Finite-size gap criteria for a 5-state chain with a matrix-product ground state

On an infinite chain with the states |0⟩, |1⟩, |2⟩, |3⟩, |4⟩, Ω has amplitudes ⋯A(s₁)A(s₂)⋯, where
A(0) = [[2,0,0], [0,1,0], [0,0,−2]]
A(1) = [[1,0,0], [0,−1,0], [0,0,2]]
A(2) = [[0,2,0], [0,0,1], [3,0,0]]
A(3) = [[0,0,1], [2,0,0], [0,2,0]]
A(4) = [[1,0,0], [0,−1,0], [0,0,−1]]
In H = Σhᵢ, each h projects 2 adjacent sites on the kernel of their density matrix in Ω. Bound the bulk gap Δ.

All bounds are rounded outwards (lower ones down, upper ones up). The percentage width comes from the printed bounds.

The entries of A(s₁)A(s₂) give the 2-site states that occur in Ω:
(1,1): 4|00⟩ + 2|01⟩ + 2|04⟩ + 2|10⟩ + |11⟩ + |14⟩ + 4|23⟩ + 3|32⟩ + 2|40⟩ + |41⟩ + |44⟩
(1,2): 4|02⟩ + 2|12⟩ + 2|20⟩ − 2|21⟩ − 2|24⟩ + 2|33⟩ + 2|42⟩
(1,3): 2|03⟩ + |13⟩ + 2|22⟩ − 2|30⟩ + 2|31⟩ − |34⟩ + |43⟩
(2,1): 2|03⟩ − 2|13⟩ + 3|22⟩ + 4|30⟩ + 2|31⟩ + 2|34⟩ − 2|43⟩
(2,2): |00⟩ − |01⟩ − |04⟩ − |10⟩ + |11⟩ + |14⟩ + 2|23⟩ + 4|32⟩ − |40⟩ + |41⟩ + |44⟩
(2,3): |02⟩ − |12⟩ − 2|20⟩ + 2|21⟩ − |24⟩ + 2|33⟩ − |42⟩
(3,1): −6|02⟩ + 6|12⟩ + 6|20⟩ + 3|21⟩ + 3|24⟩ + 4|33⟩ − 3|42⟩
(3,2): −4|03⟩ + 4|13⟩ + 6|22⟩ + 2|30⟩ − 2|31⟩ − 2|34⟩ − 2|43⟩
(3,3): 4|00⟩ − 4|01⟩ + 2|04⟩ − 4|10⟩ + 4|11⟩ − 2|14⟩ + 3|23⟩ + 2|32⟩ + 2|40⟩ − 2|41⟩ + |44⟩
They span 9 of 25 dimensions. Products of length 2 span all 3×3 matrices and 3 sites have exactly 9 zero-energy states. So on any longer stretch those differ only by their end indices, and Ω is the infinite chain's only one. The range of h is the orthogonal complement, spanned by these vectors:
|01⟩ − |10⟩; |04⟩ − |40⟩; |14⟩ − |41⟩; |00⟩ − |04⟩ − |11⟩ − |14⟩; |01⟩ − |04⟩ + |11⟩ − |14⟩; |04⟩ − |23⟩ + |32⟩ − |44⟩; |11⟩ + |23⟩ − |32⟩ − |40⟩ + |41⟩ − |44⟩; 2|00⟩ − |04⟩ + |11⟩ + |14⟩ − 2|23⟩ − |32⟩ + |41⟩ + 2|44⟩
|12⟩ − |20⟩ − |21⟩ − |42⟩; |02⟩ − |12⟩ + |20⟩ + |24⟩ − |42⟩; |02⟩ + |12⟩ − |20⟩ + 2|24⟩; 5|02⟩ + 5|12⟩ + 2|20⟩ + 8|21⟩ − 3|24⟩ − 9|33⟩ − 3|42⟩
|03⟩ + |13⟩ − |31⟩ + |34⟩; |03⟩ + |30⟩ − |31⟩ − |34⟩ + |43⟩; |13⟩ + |30⟩ + |34⟩ + 2|43⟩; |03⟩ + 7|13⟩ − 6|22⟩ + 5|30⟩ + 6|31⟩ − 4|34⟩ − 3|43⟩

H² is H plus anticommutators, and only those of overlapping terms can be negative. Projectors obey {h₁,h₂} ≥ −c(h₁ + h₂), where c² is the largest eigenvalue x < 1 of h₁h₂. Its distinct blocks with such an x above 0:
On the 47 states connected to |000⟩ h₁ and h₂ have ranks 32 and 32; x = 0.889
On the 39 states connected to |002⟩ h₁ and h₂ have ranks 24 and 24; x = 0.805
On the 39 states connected to |003⟩ h₁ and h₂ have ranks 24 and 24; x = 0.855
So c ≤ 0.943: H² ≥ (1 − 2c)H has coefficient −0.886 and fails.

Finite-size criteria. Let εₘ be the least nonzero level of m consecutive terms. Here ε₃ ≥ 0.0791, so for weights wⱼ the translates of (Σwⱼhⱼ)² sum to at least ε₃(Σwⱼ)²H/3, by Cauchy–Schwarz. That sum counts the products of terms n apart with weight qₙ = Σwⱼwⱼ₊ₙ. Compared with q₁H², it lacks only products of commuting terms, which are ≥ 0, and h² = h bounds its excess.
Knabe's flat weights: w = (1, 1, 1), q = (3, 2, 1), so 2H² + H ≥ (3²/3)·0.0791H, which is empty unless ε₃ > 1/3.
Gosset and Mozgunov's j(m + 1 − j): w = (3, 4, 3), q = (34, 24, 9), so 24H² + 10H ≥ (10²/3)·0.0791H, which is empty unless ε₃ > 3/10.

The transfer map E(X) = ΣA(s)XA(s)ᵀ is [[6,4,1], [4,3,1], [9,4,9]] on X₁₁,X₂₂,X₃₃ and [[0,2,2], [4,−3,3], [6,2,−3]] on X₁₂,X₂₃,X₃₁ (likewise transposed). From (x³ + 6x² − 17x − 112)²(x³ − 18x² + 70x − 19) = 0 its top eigenvalue is λ = 12.54, with left eigenvector L = diag(1, 0.6103, 0.4552) and right R = diag(1, 0.7784, 3.424). The next in modulus is 5.17, so the correlation length is 1.13.

One site has density matrix [[0.28157,−0.12382,0,0,0.12205], [−0.12382,0.20269,0,0,−0.04317], [0,0,0.24451,0,0], [0,0,0,0.19147,0], [0.12205,−0.04317,0,0,0.07976]]. A single mode Σₓe^(ikx)(Oₓ − ⟨O⟩)Ω is orthogonal to Ω, so Δ is at most its energy f/S, where f and S are the Fourier sums over all x of ⟨O₀†HOₓ⟩ and of the connected Cₓ = ⟨O₀†Oₓ⟩. Cₓ and S come from unrounded values. The 9 best distinct bounds from the |s⟩⟨t|, with k the best multiple of π/2 or π/3 for each O:
O | ⟨O⟩ | C₀, C₁, C₂ | f | k | S | Δ ≤
|0⟩⟨3| | 0 | 0.191, −0.0244, 0.0166 | 0.1941 + 0.002894 cos k | π | 0.3047 | 0.628
|2⟩⟨0| | 0 | 0.282, −0.0301, 0.0136 | 0.221 + 0.0584 cos k | π | 0.384 | 0.424
|2⟩⟨1| | 0 | 0.203, 0.00189, 0.00628 | 0.1535 + 0.04726 cos k | π | 0.2075 | 0.512
|2⟩⟨2| | 0.245 | 0.185, 0.00720, 0.00232 | 0.206 − 0.0954 cos k | 0 | 0.207 | 0.535
|2⟩⟨3| | 0 | 0.191, 0.0527, 0.0147 | 0.152 + 0.0354 cos k | 0 | 0.344 | 0.545
|2⟩⟨4| | 0 | 0.0798, −0.0107, 0.00414 | 0.0635 + 0.0157 cos k | π | 0.114 | 0.420
|3⟩⟨0| | 0 | 0.282, −0.0244, 0.0166 | 0.2525 + 0.06003 cos k | π | 0.3948 | 0.488
|3⟩⟨1| | 0 | 0.203, 0.00330, 0.00600 | 0.1744 + 0.05288 cos k | π | 0.2134 | 0.570
|3⟩⟨4| | 0 | 0.0798, −0.00933, 0.00487 | 0.07307 + 0.01508 cos k | π | 0.1169 | 0.497
Optimizing a plane wave of one tensor B that replaces the A's on 1, 2, 3 sites (36, 180, 900 parameters, 4 s) gives Δ ≤ 0.167, 0.126, 0.120 at k = 0.

The lower bounds from each length follow, but no length makes a finite-size criterion positive. A semidefinite program also finds a γ for which H² − γH splits into positive m-term pieces and positive distant products, so Δ ≥ γ.
m | largest matrix | εₘ ≥ | unknowns in the program | γ | seconds
2 | 47 | 0.0572 | 56 | fails (≈ −0.66) | 0.05
3 | 219 | 0.0791 | 2322 | 0.0388 | 4

So 0.0388 ≤ Δ ≤ 0.120, a width of 68% of the upper bound.